Second-order bounds on the C1–O7 spin correlation in 2-fluorophenol

2-Fluorophenol, C₆H₅FO, is the planar ring C(OH)–C(F)–CH–CH–CH–CH, numbered 1 to 6 in that order, with O7 on C1 and F8 on C2. The ring atoms lie on a circle in the yz plane, with z pointing from its centre to C1 and numbers increasing from +z towards +y, and outside bonds are radial (120° angles within substituents, O–H turned towards the next ring atom). It has C1–C2 = 1.40, C2–C3 = 1.39, C3–C4 = 1.40, C4–C5 = 1.40, C5–C6 = 1.40, C6–C1 = 1.40, C1–O7 = 1.35, C2–F8 = 1.35, O–H = 0.97 and C–H = 1.09 Å. Ĥ is the Coulomb Hamiltonian of 10 π electrons (48 more are frozen) in 8 orbitals: π₁² π₂² π₃² π₄² π₅² of Hartree–Fock (RHF) in cc-pVDZ, and the 3 virtual π combinations closest to the STO-3G space. Its rounded integrals define a finite-basis problem, not the continuum one. Energies are in Eh, with totals counted from E(RHF) = −404.436 Eh. The Fock levels are π₁ −0.701 (83% on F8), π₂ −0.591 (63% on O7), π₃ −0.486 (21% on C4), π₄ −0.346, π₅ −0.319 (30% on C4), π₆ 0.224 (27% on C3), π₇ 0.234 (34% on C1) and π₈ 0.453. Percentages are uncertified weights of orbitals on atoms and, below, of vectors in excitations i → a of the RHF determinant (only the largest are listed).

ψ is the lowest of 1176 ¹A′ states (in Cs), and A is the C1–O7 spin correlation, the scalar product of the π spins on the two atoms. Operators are projected on these states. Atomic orbitals are the valence STO-3G functions, projected on the active orbitals and Löwdin-orthogonalized. Enclose ⟨A⟩ in ψ with a width quadratic in the error of the trial states φ: Ritz vectors in the Hartree–Fock determinant's Krylov spaces. A sharp floor under the second level may be used. Bounds are rounded outwards. Widths are taken from the printed bounds; other table entries, intermediate steps and diagnostics use unrounded values.

As exceptions, shares of the width and ratios quoted in the text come from the printed numbers. The bound s on the sine of φ's angle to ψ is rounded up.

On the ¹A′ states, verified factorizations give A₋ = −0.75 ≤ A ≤ A₊ = 0.25. The second ¹A′ level (44% π₅ → π₆), rounded down, is β = 0.170. A verified Cholesky factorization of Ĥ − β plus a rank-one term proves that only ψ lies below it (this step needs the whole matrix, and is not timed below). Let E and a be the means in φ, r = (Ĥ − E)φ, σ = ‖r‖ and f = (A − a)φ. By Temple and Eckart, the sine of φ's angle to ψ is at most s = σ/√(σ² + (β − E)²).

For x ⊥ φ, subtracting [Ĥ, |x⟩⟨φ| − |φ⟩⟨x|] from A leaves ⟨A⟩ unchanged since ψ is an eigenstate (the hypervirial theorem). In φ, the mean becomes a′ = a − 2⟨r, x⟩ and the spread ρ = ‖f − Kx‖, where K is Ĥ − E projected off φ. Splitting ψ along and across φ then puts ⟨A⟩ between a′ ∓ 2sρ + s²(A∓ − a′ ∓ 2σ‖x‖), and solving Kx ≈ f removes the term linear in s.

Krylov 6 has E = −0.0672 and σ = 0.006056, so s = 0.006056/√(0.006056² + 0.2372²) ≈ 0.0256. It has a = −0.032968, ‖f‖ = 0.1542 and ⟨r, f⟩ = −0.000137. On f, K has mean 0.77590 and root mean square 0.84899, so the best multiple is x = (0.77590/0.84899²) f = 1.08 f, with ρ = 0.1542×√(1 − (0.77590/0.84899)²) ≈ 0.0626. With x minimizing ρ among m vectors f, Kf, …:
m | ms | ρ | ‖x‖ | a′ | 2sρ | lower | upper
0 | – | 0.154 | 0 | −0.032968 | 0.00787 | −0.042 | −0.024
1 | 3 | 0.0626 | 0.166 | −0.032674 | 0.00319 | −0.0364 | −0.0292
2 | 10 | 0.0293 | 0.221 | −0.032516 | 0.00150 | −0.0345 | −0.0308
4 | 18 | 0.00804 | 0.251 | −0.032347 | 0.000411 | −0.0333 | −0.0317
8 | 28 | 0.00120 | 0.255 | −0.032311 | 6.13×10⁻⁵ | −0.03285 | −0.03206
16 | 40 | 2.18×10⁻⁵ | 0.256 | −0.032306 | 1.11×10⁻⁶ | −0.03278 | −0.03211

At m = 16 the bounds are −0.032306 − 1.11×10⁻⁶ − 0.000651×(0.718 + 0.0031) and −0.032306 + 1.11×10⁻⁶ + 0.000651×(0.282 + 0.0031). The two terms in ρ are then 0.33% of the width, against 87% at m = 0. The last x is 27% π₅ → π₇, 15% π₂ → π₇ and 12% π₃ → π₇, and its largest contributions to a′ − a are 0.00042 (π₅ → π₇) and 4.4×10⁻⁵ (π₅² → π₇²).

Diagonalization gives −0.0323104, from which these errors are counted. Each row uses the first m within 15% of its best width (before clipping to A's range), and the last column divides its width by 0.00451, the distance from RHF's −0.03682 to the uncertified true −0.03231 (A₋ or A₊ marks a bound no better than that):
φ | dimension | σ | s | error of a | of the last a′ | width at m = 0 | m used | lower | upper | relative width
RHF | 1 | 0.229 | 0.804 | −0.0045 | 8.6×10⁻⁵ | 1.0 | 2 | −0.64 | A₊ | 200
Krylov 2 | 2 | 0.101 | 0.409 | −0.0069 | 0.00013 | 0.45 | 4 | −0.18 | 0.04 | 49
Krylov 4 | 4 | 0.0278 | 0.117 | −0.0014 | 3.9×10⁻⁵ | 0.087 | 8 | −0.043 | −0.027 | 3.5
Krylov 6 | 6 | 0.00606 | 0.0256 | −0.00066 | 4.5×10⁻⁶ | 0.018 | 16 | −0.03278 | −0.03211 | 0.15
Krylov 8 | 8 | 0.00215 | 0.00906 | −0.00037 | 9.8×10⁻⁷ | 0.0058 | 16 | −0.032369 | −0.032285 | 0.019
Krylov 12 | 12 | 0.000436 | 0.00184 | −1.4×10⁻⁵ | <10⁻⁸ | 0.0012 | 16 | −0.0323130 | −0.0323094 | 0.00080

From Krylov 2 to Krylov 12, s falls 220-fold, the plain width 380-fold and the corrected one 61000-fold. The RHF value, −0.03682387, is first excluded by Krylov 6, and Krylov 12 proves that correlation in this space raises ⟨A⟩ by 0.0045108 to 0.0045145. ⟨A⟩ is negative, as Krylov 4 is the first to prove.